Relaxation rate of a birth–death process with division

A count n = 0, 1, 2, … rises by one at rate b(n) = 6 + 2n (inflow + division) and falls by one at rate d(n) = 0.5n + 0.5n(n − 1) (decay + pairwise competition). Bound the generator's gap Δ, with no cut-off on n.

Bounds are rounded outwards (lower ones down, upper ones up), and the constant B in Hardy's inequality is rounded up. Percentages come from the printed bounds.

For any observable f, the differences f(n+1) − f(n) decay under a tridiagonal matrix whose row n is −d(n), a(n) = b(n) + d(n+1), −b(n+1). Constants drop out, so its lowest level is Δ. A positive trial vector with successive ratios v(n) gives Chen's Barta-type bound Δ ≥ inf κ(n), κ = a(n) − d(n)/v(n−1) − b(n+1)v(n).
With v = 1, κ = n − 1.5, and runs −1.5, −0.5, 0.5, 1.5, 2.5, 3.5, …. Its least value is at n = 0, and gives no bound.

From π(n+1)/π(n) = b(n)/d(n+1), the equilibrium π runs 0.0011, 0.0129, 0.0517, 0.1149, 0.1724, 0.1931, 0.1716, 0.1261, 0.0788, 0.0428, 0.0205, 0.0088, 0.0034, …, with median 5. Hardy's inequality gives Δ ≥ 1/(4B), where B is the largest product of a tail's probability and the resistance Σ1/(πb) between it and the median. From the unrounded π, the largest on each side are 0.1806 × 1.139 for n ≤ 3 and 0.2823 × 0.6474 for n ≥ 7. So Δ ≥ 1/(4 × 0.206) ≥ 1.21.

To force κ ≥ x, take p(n) = b(n+1)v(n) from the pivots p(n) = a(n) − x − b(n)d(n)/p(n−1):
n | b | d | a | p at x = 3.21, rounded down | at 3.23, up
0 | 6 | 0 | 6.5 | 3.29 | 3.27
1 | 8 | 0.5 | 10 | 5.574 | 5.547
2 | 10 | 2 | 14.5 | 7.701 | 7.665
3 | 12 | 4.5 | 20 | 9.777 | 9.725
4 | 14 | 8 | 26.5 | 11.83 | 11.76
5 | 16 | 12.5 | 34 | 13.88 | 13.77
6 | 18 | 18 | 42.5 | 15.94 | 15.75
7 | 20 | 24.5 | 52 | 18.04 | 17.66
8 | 22 | 32 | 62.5 | 20.26 | 19.41
9 | 24 | 40.5 | 74 | 22.81 | 20.7
10 | 26 | 50 | 86.5 | 26.29 | 20.47
11 | 28 | 60.5 | 100 | 32.35 | 14.02
12 | 30 | 72 | 114.5 | – | −42.79
As p(11) ≥ b(12), continue with v = 1. Then κ(12 + j) − 3.21 ≥ j + 7.29 ≥ 0, so Δ ≥ 3.21. The pivot −42.79 shows that a finite block has a level at or below 3.23, so Δ ≤ 3.23.

The same two tests, with x optimized:
pivots kept | tail v | Δ ≥ | Δ ≤ | width over the best upper bound | seconds
3 | 1 | 0.293 | 5.08 | 149% | 0.03
5 | 1 | 1.77 | 4.30 | 79% | 0.03
8 | 1 | 3.00 | 3.52 | 16% | 0.03
10 | 1 | 3.185 | 3.297 | 3.5% | 0.03
13 | 1 | 3.2180 | 3.2240 | 0.19% | 0.03
15 | 1 | 3.21913 | 3.21969 | 0.017% | 0.03
18 | 1 | 3.21922 | 3.21924 | <0.001% | 0.02

So 3.21922 ≤ Δ ≤ 3.21924, a width of under 0.001% of the upper bound. Hardy reaches 38% of that bound. The test function n has ⟨b⟩/Var n ≈ 16.8/4.36, about 1.20 times that bound (uncertified).